Pairing of 24 active spin-½ fermions in an evenly spaced ladder of 4-fold levels: quasi-spin bounds

The model keeps seven levels at ε = 0, 1, 2, 3, 4, 5, 6 (in model units), with room for Ω = 2, 2, 2, 2, 2, 2, 2 time-reversed pairs. All 24 spin-½ fermions are paired (seniority 0). With p_j pairs in level j, and S₊ = Σ S_j₊ creating a pair in any state,
H = 2 p₂ + 4 p₃ + 6 p₄ + 8 p₅ + 10 p₆ + 12 p₇ − G S₊S₋, G = 0.2.
Bound the lowest energy E in this sector.

Bounds are rounded outwards (lower ones down, upper ones up), and the terms that go into them to the safe side. Gaps come from the printed numbers, unless stated otherwise.

The levels are quasi-spins 1, 1, 1, 1, 1, 1, 1, with S_j₊S_j₋ = p_j(Ω_j − p_j + 1). The Fermi sea p = (2, 2, 2, 2, 2, 2, 0) gives E ≤ 60 − 0.2·(2·1 + 2·1 + 2·1 + 2·1 + 2·1 + 2·1) = 57.6. The total quasi-spin is ≤ 7, so its Casimir gives S₊S₋ ≤ 12·3 = 36 and E ≥ 60 − 0.2·36 = 52.8. The state φ that attains 36 fills each level to 6/7, and has energy (6/7)·84 − 7.2 ≤ 64.800.

Schur complement. The state φ draws 12 of 14 places without replacement, so its energy variance is (12·2/13)·[728/14 − (84/14)²] ≤ 29.5385. Orthogonal to φ the quasi-spin is ≤ 6, so S₊S₋ ≤ 11·2 and H ≥ 60 − 0.2·22 = 55.6. The lower root of (64.8 − E)(55.6 − E) = 29.5385 gives E ≥ 53.079.

Two-level pieces. Write H as a sum of six pieces, each with one step of the spectrum and a share of G, so that E is at least the sum of their minima. With q pairs above level k, a piece is tridiagonal in q, for two quasi-spins that Perron–Frobenius makes maximal.
k | piece | quasi-spins | q | lowest ≥
1 | 2 q − 0.0002 S₊S₋ | 1, 6 | 10 to 12 | 19.9935
2 | 2 q − 0.0002 S₊S₋ | 2, 5 | 8 to 10 | 15.9943
3 | 2 q − 0.0002 S₊S₋ | 3, 4 | 6 to 8 | 11.9951
4 | 2 q − 0.0226 S₊S₋ | 4, 3 | 4 to 6 | 7.5267
5 | 2 q − 0.068 S₊S₋ | 5, 2 | 2 to 4 | 2.7315
6 | 2 q − 0.1088 S₊S₋ | 6, 1 | 0 to 2 | −1.6577
Piece 1 has diagonal (19.9936, 21.9952, 23.9976) and off-diagonal −0.0002·(√44, √24). Shifted by −19.9935, its pivots are 0.000100, 1.98, 4.0 > 0.
Piece 2 has diagonal (15.9944, 17.9952, 19.9968) and off-diagonal −0.0002·(√72, √60). Shifted by −15.9943, its pivots are 0.000100, 1.97, 4.0 > 0.
Piece 3 has diagonal (11.9952, 13.9952, 15.996) and off-diagonal −0.0002·(√84, √80). Shifted by −11.9951, its pivots are 0.000100, 1.97, 4.0 > 0.
Summing all six, E ≥ 56.583.

Barta. No off-diagonal element of H is positive, so E is at least the least local energy Hψ/ψ of any ψ > 0. With the amplitude Π x_j^p_j on each placement of the 12 pairs, Hψ/ψ = Σ 2ε_j p_j − G[12 + (Σ p_j/x_j)(Σ (Ω_j − p_j) x_j)]. For x = 1, 0.842, 0.684, 0.527, 0.369, 0.211, 0.0535, the five lowest of the 28 fillings p and the highest are
(2, 2, 2, 0, 2, 2, 2): 72 − 0.2·(12 + 59.5812·1.054) ≥ 57.040
(2, 2, 2, 2, 2, 2, 0): 60 − 0.2·(12 + 25.9931·0.107) ≥ 57.043
(2, 2, 2, 2, 0, 2, 2): 68 − 0.2·(12 + 57.9562·0.738) ≥ 57.045
(0, 2, 2, 2, 2, 2, 2): 84 − 0.2·(12 + 61.3763·2) ≥ 57.049
(2, 2, 2, 2, 2, 0, 2): 64 − 0.2·(12 + 53.8976·0.422) ≥ 57.051
(1, 2, 2, 2, 2, 2, 1): 72 − 0.2·(12 + 43.6847·1.0535) ≥ 60.395
So E ≥ 57.040.

Cauchy–Schwarz. Here the hole ordering S₊S₋ = S₋S₊ + 10 does better. With weights w = 0.03333, 0.04, 0.05, 0.06667, 0.1, 0.2, 0.51 of sum 1, S₋S₊ ≤ Σ S_j₋S_j₊/w_j, so H ≥ Σ f_j(p_j) − 2 with convex f_j:
f₁ = −(0.2/0.03333)(p + 1)(2 − p), increments 0, 12.001
f₂ = 2 p − (0.2/0.04)(p + 1)(2 − p), increments 2.000, 12.000
f₃ = 4 p − (0.2/0.05)(p + 1)(2 − p), increments 4.000, 12.000
f₄ = 6 p − (0.2/0.06667)(p + 1)(2 − p), increments 6.000, 12.000
f₅ = 8 p − (0.2/0.1)(p + 1)(2 − p), increments 8.000, 12.000
f₆ = 10 p − (0.2/0.2)(p + 1)(2 − p), increments 10.000, 12.000
f₇ = 12 p − (0.2/0.51)(p + 1)(2 − p), increments 12.000, 12.784
The 12 smallest increments end at 12.000 (next: 12.001) and give p = (1, 2, 2, 2, 2, 2, 1), so E ≥ −12.0013 + 4 + 8 + 12 + 16 + 20 + 11.2156 − 2 ≥ 57.2143.

The projected BCS state (S₁₊ + 0.84 S₂₊ + 0.67 S₃₊ + 0.51 S₄₊ + 0.34 S₅₊ + 0.18 S₆₊ + 0.032 S₇₊)¹²|0⟩/12! has a squared norm of about 1.14×10⁻⁷, the t¹² coefficient of (1 + t)² (1 + 0.7056 t)² (1 + 0.4489 t)² (1 + 0.2601 t)² (1 + 0.1156 t)² (1 + 0.0324 t)² (1 + 0.001024 t)². It has ⟨p⟩ ≈ 2.00, 1.99, 1.99, 1.99, 1.97, 1.89, 0.170 and, from unrounded values, Σ 2ε_j⟨p_j⟩ ≤ 60.58083 and ⟨S₊S₋⟩ ≥ 16.67278, so E ≤ 60.58083 − 0.2·16.67278 ≤ 57.2463. Barta's least and greatest local energies Hψ/ψ for a converged ψ > 0 (28 components, 20 ms) give 57.2410 ≤ E ≤ 57.2411, with ⟨p⟩ ≈ 2.00, 1.99, 1.99, 1.99, 1.97, 1.89, 0.176. That upper bound is a gain of 0.3589 on the sea, of which this projected state misses 1.4%.

The column G = 0.2 gives the gap from each lower bound above to 57.2411, as a share of that gain. The other two use their own gains, and retuned, unrounded bounds.
method | G = 0.05 | G = 0.2 | G = 0.8 | time
Casimir | 8504% | 1237% | 97% | <1 ms
Schur | 19185% | 1160% | 34% | <1 ms
two-level pieces | 207% | 183% | 13% | 0.3 s
Barta | 93% | 56% | 2.1% | 80 ms
Cauchy–Schwarz | 0.097% | 7.5% | 19% | 60 ms